Exactly solvable pieces for the spin-3/2 Heisenberg model on the diamond-decorated simple cubic lattice, J = (1, 3/4)

Spins 3/2 sit on the infinite simple cubic lattice with every bond replaced by a bonded pair of sites, each joined to both its ends. Its 3D cell has seven sites (A, B1 to B6), and B1(0,1,0) is B1 shifted by (0,1,0) cells. Each cell's 15 bonds form two symmetry classes:
class 1, J₁ = 1: A–B1, A–B1(0,1,0), A–B2, A–B2(0,1,0), A–B3, A–B3(−1,0,0), A–B4, A–B4(−1,0,0), A–B5, A–B5(0,0,1), A–B6, A–B6(0,0,1) (making a connected net)
class 2, J₂ = 3/4: B1–B2, B3–B4, B5–B6 (making dimers)
H = Σ J Sᵢ·Sⱼ counts each bond once, with ħ = 1. Bound the ground-state energy per site, e.

Decimal bounds are rounded outwards (lower ones down, upper ones up). Gaps and percentages come from the printed numbers.

Let cₖ be the mean of ⟨S·S⟩ over class k. The classes have 12/7 and 3/7 bonds per site, so e = (12/7)c₁ + (9/28)c₂. An operator inequality on a small piece, averaged over its symmetry copies, constrains c₁ and c₂ in any state. Minimizing e under such constraints gives a lower bound. A piece's sites are numbered as listed, and a sum of spins shares its letter with its quantum number.

Single bonds allow −15/4 ≤ c₁, c₂ ≤ 9/4, so e ≥ −855/112, with the optimum c = (−15/4, −15/4).

Stars.
(a) On the three-arm star {B1, A, B2, A(0,−1,0)}, K = S₂+S₃+S₄ and T = S₁+K give S₁·K = (1/2)T(T+1) − (1/2)K(K+1) − 15/8, with minimum −33/4 at (K, T) = (9/2, 3) (next −27/4 at (7/2, 2), then −21/4 at (5/2, 1)). Its bonds 1–2, 1–4 (class 1) and 1–3 (class 2) give 2c₁ + c₂ ≥ −33/4, which the last optimum's −45/4 violates.
(b) On the twelve-arm star {A, B1, B2, B3, B4, B5, B6, B1(0,1,0), B2(0,1,0), B3(−1,0,0), B4(−1,0,0), B5(0,0,1), B6(0,0,1)}, K = S₂+…+S₁₃ and T = S₁+K give S₁·K = (1/2)T(T+1) − (1/2)K(K+1) − 15/8, with minimum −57/2 at (K, T) = (18, 33/2) (next −27 at (17, 31/2), then −51/2 at (16, 29/2)). Its twelve bonds of class 1 give 12c₁ ≥ −57/2, which the last optimum's −45 violates.
By (a) and (b), e = (9/28)(2c₁ + c₂) + (5/56)(12c₁) ≥ −297/112 − 285/112 = −291/56, now at c = (−19/8, −7/2).

Simplices.
(c) On the triangle {A, B1, B2}, T = S₁+S₂+S₃ gives S₁·S₂ + S₁·S₃ + S₂·S₃ = (1/2)T(T+1) − 45/8, with minimum −21/4 at T = 1/2 (next −15/4 at 3/2, then −5/4 at 5/2). Its bonds 1–2, 1–3 (class 1) and 2–3 (class 2) give 2c₁ + c₂ ≥ −21/4, which the last optimum's −33/4 violates.
By (b) and (c), e = (5/56)(12c₁) + (9/28)(2c₁ + c₂) ≥ −285/112 − 27/16 = −237/56, now at c = (−19/8, −1/2).

Complete multipartite pieces.
(d) On the square {A, A(1,0,0), B3, B4} (opposite corners first), K = S₁+S₂, L = S₃+S₄ and T = K+L give K·L = (1/2)T(T+1) − (1/2)L(L+1) − (1/2)K(K+1), with minimum −12 at (K, L, T) = (3, 3, 0) (next −11 at (3, 3, 1)). Its four bonds of class 1 give 4c₁ ≥ −12, which the last optimum's −19/2 satisfies.
They gain nothing, as c = (−19/8, −1/2) still satisfies the one inequality kept for these pieces.

Pieces with weighted inner bonds.
(e) On the bow tie {A, B1, B2, B3, B4}, K = S₂+S₃, L = S₄+S₅, M = K+L and T = S₁+M give 2S₁·M + S₄·S₅ + S₂·S₃ = T(T+1) − M(M+1) + (1/2)L(L+1) + (1/2)K(K+1) − 45/4, with minimum −33/2 at (K, L, M, T) = (2, 2, 4, 5/2), (2, 3, 5, 7/2) and (3, 3, 6, 9/2) (next −31/2 at (1, 2, 3, 3/2) and (1, 3, 4, 5/2)), up to swapping like groups of sites. Its bonds 1–2, 1–3, 1–4, 1–5 (class 1) and 2–3, 4–5 (class 2), counted with their weights, give 8c₁ + 2c₂ ≥ −33/2, which the last optimum's −20 violates.
By (b) and (e), e = (1/28)(12c₁) + (9/56)(8c₁ + 2c₂) ≥ −57/56 − 297/112 = −411/112, now at c = (−19/8, 5/4).

Trial states give upper bounds.
Put B1, B2, B3, B4, B5 and B6 down and A up in every cell. Then 12 of 12 and 0 of 3 bonds are antiparallel, so c = (−9/4, 9/4) and e ≤ −351/112 < −3.1339.
On each antiparallel bond, with i up and j down, now apply exp(−2iθ SˣᵢSʸⱼ), and write s = sin θ, u = cos θ. These gates commute, and a partner of spin S shortens a site's mean spin by u^(2S). Summing 2S over a site's partners gives m = 36 (A) and 6 (B1, B2, B3, B4, B5, B6). With g = uᵐ⁻¹, a gated bond's ⟨S·S⟩ is multiplied by gᵢgⱼ + s(gᵢ + gⱼ), and any other's by u^(2S) for each partner that its ends don't share:
  c₁ = −(9/4)u⁴⁰ − (9/4)su⁵ − (9/4)su³⁵
  c₂ = 9/4
At s = 0.05, c ≈ (−2.3596, 2.25) and e ≤ −3.3218.

Each row keeps the pieces above it, except in the last column. Gaps run from the exact fractions above to the −3.3218 of the gated state, relative to its magnitude.
pieces added | inequalities kept for these pieces (the strongest for each left side) | e ≥ | gap | e ≥ from these and single bonds
single bonds | 4 | −7.6340 | 130% | −7.6340
stars | 3 | −5.1965 | 56% | −5.1965
simplices | 1 | −4.2322 | 27% | −5.7054
complete multipartite pieces | 1 | −4.2322 | 27% | −6.3483
pieces with weighted inner bonds | 30 | −3.6697 | 10% | −3.7768
The last column also rests on:
  for simplices, e = (15/14)c₁ + (9/28)(2c₁ + c₂) ≥ −225/56 − 27/16 = −639/112
  for complete multipartite pieces, e = (9/28)c₂ + (3/7)(4c₁) ≥ −135/112 − 36/7 = −711/112
  for pieces with weighted inner bonds, e = (3/28)(−c₂) + (3/14)(8c₁ + 2c₂) ≥ −27/112 − 99/28 = −423/112
Of the inequalities kept in all rows together, 30 aren't printed above, as no bound in the table needs them.

So −3.6697 ≤ e ≤ −3.3218. The gated state leaves slack 0.1848 in (b) and 2.1232 in (e). Multiplied by 1/28 and 9/56, that is 2% and 98% of the gap of 0.3479. With e ≤ −3.3218, the inequalities above force −2.375 ≤ c₁ ≤ −1.563; c₂ ≥ −1.997.

Varying J₂ alone also uses:
  4c₁ + 2c₂ ≥ −19/2, from weights 2 (3–4) and 1 (1–3, 1–4, 2–3, 2–4) on the braced square {A, A(1,0,0), B3, B4}
  16c₁ + 6c₂ ≥ −69/2, from weights 4 (1–2, 1–3, 1–4, 1–5) and 3 (2–3, 4–5) on the bow tie {A, B1, B2, B3, B4}
The bound is then a broken line:
J₂ | optimal c | e ≥
0 to 1 | (−19/8, 5/4) | −57/14 + (15/28)J₂
1 to 3/2 | (−15/8, −3/4) | −45/14 − (9/28)J₂
3/2 to 2 | (−3/2, −7/4) | −18/7 − (3/4)J₂